TE gap above band 1 of a centred rectangular photonic crystal of round holes, with plane group c2mm

Light in the plane of an infinite crystal obeys −∇·(∇H/ε) = (2πν)² H, for the field perpendicular to the plane, where ν is 1 over the vacuum wavelength. The cell is spanned by perpendicular vectors of lengths 1 and 1.5, with the extra translation (1/2, 1/2). With centres in fractional coordinates, ε = 1 in a disc of radius 0.36 centred at (0, 0); and ε = 12 elsewhere. Bound max ν₁(k) and min ν₂(k) over the Brillouin zone.

Bounds, including that on |k|, are rounded outwards (lower ones down, upper ones up). So are the percentages that bound gap/midgap, which come from the printed bounds on ν.

Wave vectors are listed in the reciprocal basis, so exp(2πi G·r) is periodic for integers G = (h, j) with h + j even, and |G|² = h² + (4/9)j². The discs fill f = 2×π×0.36²/1.5 ≈ 0.5429 of the cell. So 1/ε has mean 0.5810 and Fourier coefficients (11/12) × f F S, where F = 2J₁(x)/x at x = 2π|G| × radius, and S is the mean of exp(−2πi G·r) over the centres. These are the first few, with each entry calculated from unrounded values:

G | G² | x | F | S | coefficient
(1, 1) | 13/9 | 2.72 | 0.321 | 1 | 0.1596
(0, 2) | 16/9 | 3.02 | 0.221 | 1 | 0.1099
(2, 0) | 4 | 4.52 | −0.105 | 1 | −0.0522
(1, 3) | 5 | 5.06 | −0.132 | 1 | −0.0656
(2, 2) | 52/9 | 5.44 | −0.127 | 1 | −0.0630
(0, 4) | 64/9 | 6.03 | −0.090 | 1 | −0.0446
(3, 1) | 85/9 | 6.95 | −0.006 | 1 | −0.0028

Write [g] for a function's matrix in the kept plane waves. Ritz's method, with [1/ε], gives upper bounds. By Cauchy–Schwarz, multiplication by a positive g is at least the operator that is [1/g]⁻¹ on those waves and 0 on the rest. Apply that to g = 1/ε − 1/c, with a constant c > 12. The omitted waves then decouple and see ε = c. So replacing [1/ε] by 1/c + [1/g]⁻¹ gives lower bounds, so long as each omitted wave has |k + G|² ≥ cν².

For example, at k = (1/2, 1/2) keep the two waves with |k + G|² = 13/36, the next having 1.25. The better standing wave puts 0.5429 − 0.1741 of its squared gradient in the discs, so ν₁² ≤ (13/36)×(0.3688/1 + 0.6312/12), or ν₁ ≤ 0.391. For ν = 0.2, c ≈ 31.25, and the replacement's smaller eigenvalue is 1/c + 1/(0.3688×1.0331 + 0.6312×19.481) ≈ 0.1109, at least ν²/|k|² ≈ 0.1108. So ν₁ ≥ 0.2 there.

Symmetry and time reversal leave 1/4 of the zone, a quadrilateral with corners Γ = (0, 0), (0, 1), (13/18, 0) and (5/18, 1). There |k| ≤ 0.7223, so c = (least omitted |G| − 0.7223)²/0.53², rounded down, serves up to ν = 0.53. The usual inverse rule, [ε]⁻¹, is the limit c → ∞, which has no such guarantee. Where a coarse search puts the edges:

waves | next G² | c | ν₁ at (13/18, 0) | ν₂ at (1/2, 1/2) | ν₂ by the inverse rule | time
19 | 85/9 | 19.6 | [0.249, 0.350] | [0.353, 0.495] | 0.386 | 6 ms
63 | 256/9 | 75.6 | [0.259, 0.283] | [0.384, 0.435] | 0.387 | 10 ms
201 | 85 | 257 | [0.260, 0.272] | [0.388, 0.415] | 0.389 | 91 ms
597 | 256 | 830 | [0.2605, 0.2667] | [0.390, 0.405] | 0.391 | 1.0 s

With 597 waves, the symmetry points and corners have:

k | vacuum ν² | ν₁ | ν₂
Γ | 0, 13/9 (×4) | [0.000, 0.001] | [0.496, 0.514]
(1/2, 1/2) | 13/36 (×2) | [0.222, 0.228] | [0.390, 0.405]
(0, 1) | 4/9 (×2) | [0.254, 0.262] | [0.431, 0.447]
(13/18, 0) | 0.52 (×3) | [0.260, 0.267] | [0.411, 0.428]

The quadratic form is convex in k. So on a triangle, the top Ritz value in the centre's lowest state is greatest at a corner, and bounds ν₁ from above. Five triangles give ν₁ ≤ 0.373:

corners | its ν there
Γ, (0, 1), (5/18, 1) | 0.318, 0.339, 0.373
Γ, (13/36, 0), (1/2, 1/2) | 0.200, 0.189, 0.339
Γ, (1/2, 1/2), (5/36, 1/2) | 0.199, 0.338, 0.191
(5/36, 1/2), (1/2, 1/2), (5/18, 1) | 0.250, 0.290, 0.337
(13/36, 0), (13/18, 0), (1/2, 1/2) | 0.249, 0.338, 0.293

For ν₂, take the lower-bound form, replace it by its tangent in k at the centre, and add a large penalty, of rank one, on its own lowest state there. The least eigenvalue is then at most ν₂², and concave in k, so it's least at a corner. Five triangles give ν₂ ≥ 0.332:

corners | its ν there
Γ, (0, 1), (5/18, 1) | 0.465, 0.379, 0.345
Γ, (13/36, 0), (1/4, 1/4) | 0.492, 0.436, 0.452
Γ, (1/2, 1/2), (5/18, 1) | 0.475, 0.339, 0.332
(1/4, 1/4), (13/36, 0), (1/2, 1/2) | 0.451, 0.441, 0.349
(13/36, 0), (13/18, 0), (1/2, 1/2) | 0.427, 0.372, 0.371

Now bisect the worst cell repeatedly, each half keeping its parent's bound if that is better.

triangles | max ν₁ ≤ | min ν₂ ≥ | gap/midgap ≥ | time
2 + 2 | 0.436 | 0.212 | not proved | 0.6 s
5 + 5 | 0.373 | 0.332 | not proved | 2.0 s
20 + 20 | 0.298 | 0.378 | 23.6% | 8.0 s
80 + 80 | 0.268 | 0.390 | 37.0% | 33 s

So 0.268 < ν < 0.390 has no TE mode. Conversely ν₁ ≥ 0.2605 at (13/18, 0) and ν₂ ≤ 0.405 at (1/2, 1/2), which encloses both edges and limits the ratio to 43.5%. Before rounding, the cutoff's uncertainty in those two levels makes up 94% of the enclosures' combined width. Those two Ritz states hold 92% and 56% of their electric energy where ε = 12.

TM modes fill this gap: band 2 runs from below 0.258 at (0, 1) to above 0.383 at Γ and band 3 runs from below 0.368 at (13/18, 0) to above 0.419 at (1/2, 1/2).

With 299 waves and other sizes:

radius | max ν₁ | min ν₂
0.3 | [0.231, 0.237] | [0.303, 0.318]
0.34 | [0.247, 0.258] | [0.356, 0.376]
0.38 | [0.277, 0.294] | [0.425, 0.449]
0.42 | [0.338, 0.386] | [0.504, 0.527]

Raising ε anywhere lowers every frequency, so 0.294 < ν < 0.356 stays free of TE modes even if each radius errs independently by up to 0.02.